Weighted clusters for the spin-1/2 Heisenberg model on the dice lattice with the diagonals of its squares, J = (1, 1, 1)

Spins 1/2 sit on the infinite dice lattice with the diagonals of its squares. Its 2D cell has three sites (A, B1, B2), and B1(1,0) is B1 shifted by (1,0) cells. Each cell's twelve bonds form three symmetry classes:
class 1, J₁ = 1: A–B1, A–B1(1,0), A–B1(0,1), A–B2, A–B2(0,1), A–B2(−1,1) (making a connected net)
class 2, J₂ = 1: B1–B2, B1–B2(−1,0), B1–B2(−1,1) (diagonals, making a connected net)
class 3, J₃ = 1: A–A(1,0), A–A(0,1), A–A(1,−1) (diagonals, making a connected net)
H = Σ J Sᵢ·Sⱼ counts each bond once, with ħ = 1. Bound the ground-state energy per site, e.

Bounds are rounded outwards (lower ones down, upper ones up). Unless stated otherwise, gaps and percentages come from the printed numbers.

Let c₁, c₂, c₃ be the means of ⟨S·S⟩ over each class. Then e = 2c₁ + c₂ + c₃. Adding angular momenta shows 3c₂ ≥ −5/4 on a three-arm star (B1, B2, B2(−1,0), B2(−1,1)), 2c₁ + c₂ ≥ −3/4 on a triangle (A, B1, B2) and 5c₁ + c₂ + 3c₃ ≥ −7/4 on a triangular bipyramid (A, B1, A(0,−1), B2, A(−1,0)). Multiplying by 1/6, 1/6 and 1/3 and summing gives e ≥ −0.9167.

Any state bounds e from above. These repeat a unit along the given cell vectors, perhaps with commuting or disjoint gates on top, so that interval arithmetic can evaluate them on the infinite lattice.
optimized unit | repeated by | e ≤
six unentangled spins | (1,0) (1,−2) | −0.375 + 10⁻⁶
six spins with 24 commuting gates exp(−iθSᶻSᶻ), one a bond, in local axes | (1,0) (1,−2) | −0.5253
one 12-site cluster | (2,0) (0,2) | −0.5062
one 12-site cluster joined by three 4-site gates | (2,0) (0,2) | −0.5375

For Anderson's cluster bound, spread one cell's total couplings, 6 for c₁, 3 for c₂ and 3 for c₃, over the matching terms in a cluster, to make an operator W. Averaged over its symmetry copies, ⟨W⟩ = 3e in the ground state, so e ≥ λ/3 for its lowest eigenvalue λ. The weights can be tuned, and other terms added with weights that cancel over equivalent places, since neither changes that average. These are six of 50 clusters tried with tuned weights, each the best trade-off of bound and simplicity in its size range, except V, picked as a weaker contrast:
I, A with five of its twelve neighbours: A, B1, A(−1,0), A(0,−1), B2, B2(−1,1)
II, B1 with its six neighbours and one further site: B1, A, A(−1,0), A(0,−1), B2(−1,0), B2, B2(−1,1), A(−1,−1)
III, B1 with its six neighbours and three further sites: B1, A, A(−1,0), A(0,−1), B2, B2(−1,0), B2(−1,1), A(1,−1), A(−1,1), A(−1,−1)
IV, a triangle with ten of its twelve neighbours: A, B1, B2, A(0,−1), A(0,1), A(−1,0), A(1,−1), B1(1,0), B2(−1,1), A(1,0), A(−1,1), B2(−1,0), B1(1,−1)
V, A with its twelve neighbours: A, B1, B2, B1(1,0), B1(0,1), B2(0,1), B2(−1,1), A(1,0), A(−1,0), A(0,1), A(0,−1), A(1,−1), A(−1,1)
VI, a tetrahedron with twelve of its 16 neighbours: A, B1, B2, A(0,−1), A(−1,0), A(1,−1), A(0,1), A(0,−2), B1(1,0), B2(−1,0), B1(1,−1), B2(−1,1), A(1,0), A(−1,1), A(−1,−1), A(1,−2)

The table has certified lower bounds on e, with the number of free weights in brackets. The gap is from a row's best bound to the best trial state's energy, relative to that energy's magnitude, 0.5375.
cluster | sites | bonds by class | equal weights | tuned weights | added pair terms | added four-site terms | gap | seconds
I | 6 | 7+2+3 | −1.0023 | −0.8037 (4) | none free | −0.7905 (10) | 47% | <0.1
II | 8 | 10+3+5 | −0.8644 | −0.7236 (8) | −0.7230 (11) | −0.7122 (56) | 33% | 0.2
III | 10 | 12+3+9 | −0.8370 | −0.7096 (3) | −0.7085 (4) | −0.7046 (14) | 31% | 0.3
IV | 13 | 16+5+12 | −0.8100 | −0.6756 (15) | −0.6640 (32) | not run | 24% | 3
V | 13 | 18+6+12 | −0.7542 | −0.6873 (2) | none free | −0.6846 (10) | 27% | 1
VI | 16 | 18+5+19 | −0.8113 | −0.6718 (10) | −0.6569 (25) | not run | 22% | 24
On VI, tuned weights close 51% of the gap from −0.8113 and added pair terms 5.4%.

Number the sites of IV from 1 to 13. Each row's terms share its weight evenly.
for | terms | equal weight | mean in a ground state of that W | tuned weight
c₁ | 1–2, 1–3 | 0.75 | −0.041 | 1.74
c₁ | 1–8, 1–9 | 0.75 | −0.063 | 0.72
c₁ | 2–4, 3–4 | 0.75 | −0.034 | 1.304
c₁ | 2–6, 3–7 | 0.75 | 0.224 | 1.105
c₁ | 4–12, 4–13 | 0.75 | −0.107 | 0.228
c₁ | 6–9, 7–8 | 0.75 | −0.430 | 0.45
c₁ | 6–12, 7–13 | 0.75 | −0.497 | 0.302
c₁ | 8–10, 9–11 | 0.75 | −0.101 | 0.151
c₂ | 2–3 | 0.6 | −0.223 | 1.019
c₂ | 2–9, 3–8 | 1.2 | −0.450 | 1.046
c₂ | 2–12, 3–13 | 1.2 | −0.404 | 0.935
c₃ | 1–4 | 0.25 | −0.487 | 0.498
c₃ | 1–5 | 0.25 | 0.030 | 0.313
c₃ | 1–6, 1–7 | 0.5 | −0.069 | 0.848
c₃ | 1–10, 1–11 | 0.5 | −0.189 | 0.669
c₃ | 4–6, 4–7 | 0.5 | −0.015 | 0.312
c₃ | 5–10, 5–11 | 0.5 | −0.472 | 0.165
c₃ | 6–11, 7–10 | 0.5 | 0.005 | 0.195
Equal weights let c₁ be −0.497 on 6–12 but 0.224 on the equivalent 2–6. Tuning gives these two terms the weights 0.15 and 0.55, and both means become −0.072 in a mixture of the tuned W's lowest states. For total Sᶻ = 1/2, 3/2, 5/2, 7/2, 9/2, W's lowest levels are −2.0267, −2.0267, −2.0012, −1.8844, −1.4082, and no other sector goes below the least of them. With these rounded weights, interval Cholesky factorization proves W ≥ −2.0268, so e ≥ −0.6756.

That optimum still tells apart operators that the lattice makes equivalent. Added terms equalize the sets (a), (b) and (c) in turn, each the best of up to four tried, using ten of the 17 further free weights.
set | added terms | mean just before its turn | weight
(a) | S·S on 2–5, 3–5 | 0.012 | 0.118
(a) | S·S on 2–10, 3–11 | −0.055 | −0.073
(a) | S·S on 6–8, 7–9 | −0.073 | 0.059
(a) | S·S on 6–13, 7–12 | −0.099 | −0.055
(a) | S·S on 8–11, 9–10 | 0.108 | 0.087
(a) | S·S on 10–13, 11–12 | −0.180 | −0.136
(b) | S·S on 1–12, 1–13 | 0.090 | 0.21
(b) | S·S on 2–7, 3–6 | 0.072 | −0.043
(b) | S·S on 2–11, 3–10 | 0.061 | −0.248
(b) | S·S on 4–8, 4–9 | 0.101 | 0.24
(b) | S·S on 5–8, 5–9 | 0.062 | −0.159
(c) | S·S on 8–9 | −0.225 | 0.061
(c) | S·S on 12–13 | −0.280 | −0.061
The 18 earlier weights are now 1.741, 0.842, 1.297, 1.004, 0.249, 0.457, 0.248, 0.162, 1.007, 1.06, 0.933, 0.516, 0.305, 0.881, 0.679, 0.296, 0.132, 0.191. With this rounding, W ≥ −1.9965, so e ≥ −0.6655, a gain of 0.0101. With unrounded weights, the three steps bring 67%, 27% and 6% of the gain. The table's −0.6640 comes from a separate certificate, with all 32 free weights tuned to seven decimals.

The best lower bound is the table's entry for VI with added pair terms, whose certificate isn't printed. So −0.6569 ≤ e ≤ −0.5375, which is 0.1625 to 0.2819 below the unentangled state's −0.375.
uncertified mean | optimum of cluster VI | best trial state | difference × coefficient in e
c₁ | −0.0622 | −0.0631 | −0.0018
c₂ | −0.3555 | −0.2909 | 0.0646
c₃ | −0.1768 | −0.1205 | 0.0563
The last column adds up to 0.1191, which differs from cluster VI's gap of 0.1194 owing to rounding.

Retuning cluster IV, without added terms, at other values of J₂ gives these bounds, beside its uncertified means:
J₂ | e ≥ | c₁ | c₂ | c₃
0.25 | −0.5373 | −0.27 | 0.05 | −0.01
0.5 | −0.5513 | −0.20 | −0.13 | −0.08
0.75 | −0.5988 | −0.13 | −0.25 | −0.14
1.25 | −0.7674 | −0.05 | −0.38 | −0.20
1.5 | −0.8642 | −0.04 | −0.39 | −0.20
2 | −1.0646 | −0.02 | −0.41 | −0.21
Used as a trial state at another J₂, the original ground state has energy e + (c₂)(J₂ − 1), which can't be below that row's bound. Since e ≤ −0.5375, J₂ = 2 gives c₂ ≥ (−1.0646 + 0.5375)/1 ≥ −0.528 and J₂ = 0.25 gives c₂ ≤ (−0.5373 + 0.5375)/(−0.75) ≤ 0.000.